Ten impenetrable particles of unequal masses

Point particles of masses 1, 6, 4, 1, 6, 1, 2, 4, 4 and 2 keep that order in a hard box of length 1. H = −Σ(1/mᵢ)∂ᵢ², and ψ vanishes at every contact, so this is a billiard in a 10-simplex. Bound its ground energy E, in units of π².

Bounds are rounded outwards (lower ones down, upper ones up). Percentages come from the printed bounds.

Equal masses m are free fermions with E = 385/m, and adding mass lowers E, so 385/6 ≤ E ≤ 385.

Let s₀, …, s₁₀ be the gaps. Their product φ is positive, and its local energy Hφ/φ, whose minimum is a lower bound (Barta), is 2/(s₀s₁) + 1/(3s₁s₂) + 1/(2s₂s₃) + 2/(s₃s₄) + 1/(3s₄s₅) + 2/(s₅s₆) + 1/(s₆s₇) + 1/(2s₇s₈) + 1/(2s₈s₉) + 1/(s₉s₁₀). Apply AM–GM with the weights (8, 2, 3, 7, 1, 7, 4, 3, 3, 6)/44. The resulting monomial is least at s = (8, 10, 5, 10, 8, 8, 11, 7, 6, 9, 6)/88, so π²E ≥ 8×44³/(5⁵·6¹³·7²¹·8³⁶·9⁹·10²⁰·11¹¹·12¹⁷)^(1/44), or E ≥ 114.9.

Dropping the kinetic energy of every (k + 1)-th particle turns it into a wall that may stand anywhere. A block between walls costs e/length², and by Hölder the blocks together cost at least (Σ∛e)³. Unequal blocks are triangles and tetrahedra, certified by finite elements. Their e and all cube roots are rounded down.

k | frozen particles | blocks' masses and e | cost
1 | 1, 3, 5, 7, 9 | (6) 1/6; (1) 1; (1) 1; (4) 1/4; (2) 1/2 | (0.550 + 1 + 1 + 0.629 + 0.793)³ ≥ 62.66
1 | 2, 4, 6, 8, 10 | (1) 1; (4) 1/4; (6) 1/6; (2) 1/2; (4) 1/4 | (1 + 0.629 + 0.550 + 0.793 + 0.629)³ ≥ 46.69
2 | 1, 4, 7, 10 | (6, 4) 1.031; (6, 1) 2.475; (4, 4) 5/4 | (1.010 + 1.352 + 1.077)³ ≥ 40.67
2 | 2, 5, 8 | (1) 1; (4, 1) 2.812; (1, 2) 3.643; (4, 2) 1.821 | (1 + 1.411 + 1.538 + 1.221)³ ≥ 138.1
2 | 3, 6, 9 | (1, 6) 2.475; (1, 6) 2.475; (2, 4) 1.821; (2) 1/2 | (1.352 + 1.352 + 1.221 + 0.793)³ ≥ 105.0
3 | 1, 5, 9 | (6, 4, 1) 5.678; (1, 2, 4) 7.518; (2) 1/2 | (1.784 + 1.958 + 0.793)³ ≥ 93.26
3 | 2, 6, 10 | (1) 1; (4, 1, 6) 5.466; (2, 4, 4) 4.581 | (1 + 1.761 + 1.660)³ ≥ 86.40
3 | 3, 7 | (1, 6) 2.475; (1, 6, 1) 9.806; (4, 4, 2) 4.581 | (1.352 + 2.140 + 1.660)³ ≥ 136.7
3 | 4, 8 | (1, 6, 4) 5.857; (6, 1, 2) 6.729; (4, 2) 1.821 | (1.802 + 1.887 + 1.221)³ ≥ 118.3

Each particle moves in k of its k + 1 rows, so E ≥ 62.66 + 46.69 ≥ 109.3, E ≥ (40.67 + 138.1 + 105.0)/2 ≥ 141.8 and E ≥ (93.26 + 86.40 + 136.7 + 118.3)/3 ≥ 144.8. From above, try Πsᵃ, with a power a for each gap.

gap | adjacent Σ1/m | a | Σ(1/m)/(2a − 1) | mean s
s₀ | 1 | 3/2 | 1/2 | 4/45 = 0.089
s₁ | 1 + 1/6 = 7/6 | 7/4 | 7/15 | 4.5/45 = 0.100
s₂ | 1/6 + 1/4 = 5/12 | 5/4 | 5/18 | 3.5/45 = 0.078
s₃ | 1/4 + 1 = 5/4 | 7/4 | 1/2 | 4.5/45 = 0.100
s₄ | 1 + 1/6 = 7/6 | 7/4 | 7/15 | 4.5/45 = 0.100
s₅ | 1/6 + 1 = 7/6 | 7/4 | 7/15 | 4.5/45 = 0.100
s₆ | 1 + 1/2 = 3/2 | 7/4 | 3/5 | 4.5/45 = 0.100
s₇ | 1/2 + 1/4 = 3/4 | 3/2 | 3/8 | 4/45 = 0.089
s₈ | 1/4 + 1/4 = 1/2 | 5/4 | 1/3 | 3.5/45 = 0.078
s₉ | 1/4 + 1/2 = 3/4 | 3/2 | 3/8 | 4/45 = 0.089
s₁₀ | 1/2 | 5/4 | 1/3 | 3.5/45 = 0.078

With Σ(2a + 1) = 45 and the fourth column's sum, Dirichlet's integral gives π²E ≤ 44×43×(169/36)/4. A polynomial factor improves on it:

degree | terms | E ≤ | excess over 144.8 | time
0 | 1 | 225.0 | 55% | 8 ms
1 | 11 | 223.3 | 54% | 9 ms
2 | 66 | 203.8 | 41% | 20 ms
3 | 286 | 199.1 | 38% | 0.2 s

So 144.8 ≤ E ≤ 199.1, where the lower bound is that of k = 3. The last trial state has the mean gaps (0.092, 0.099, 0.072, 0.102, 0.100, 0.101, 0.109, 0.088, 0.076, 0.086, 0.075).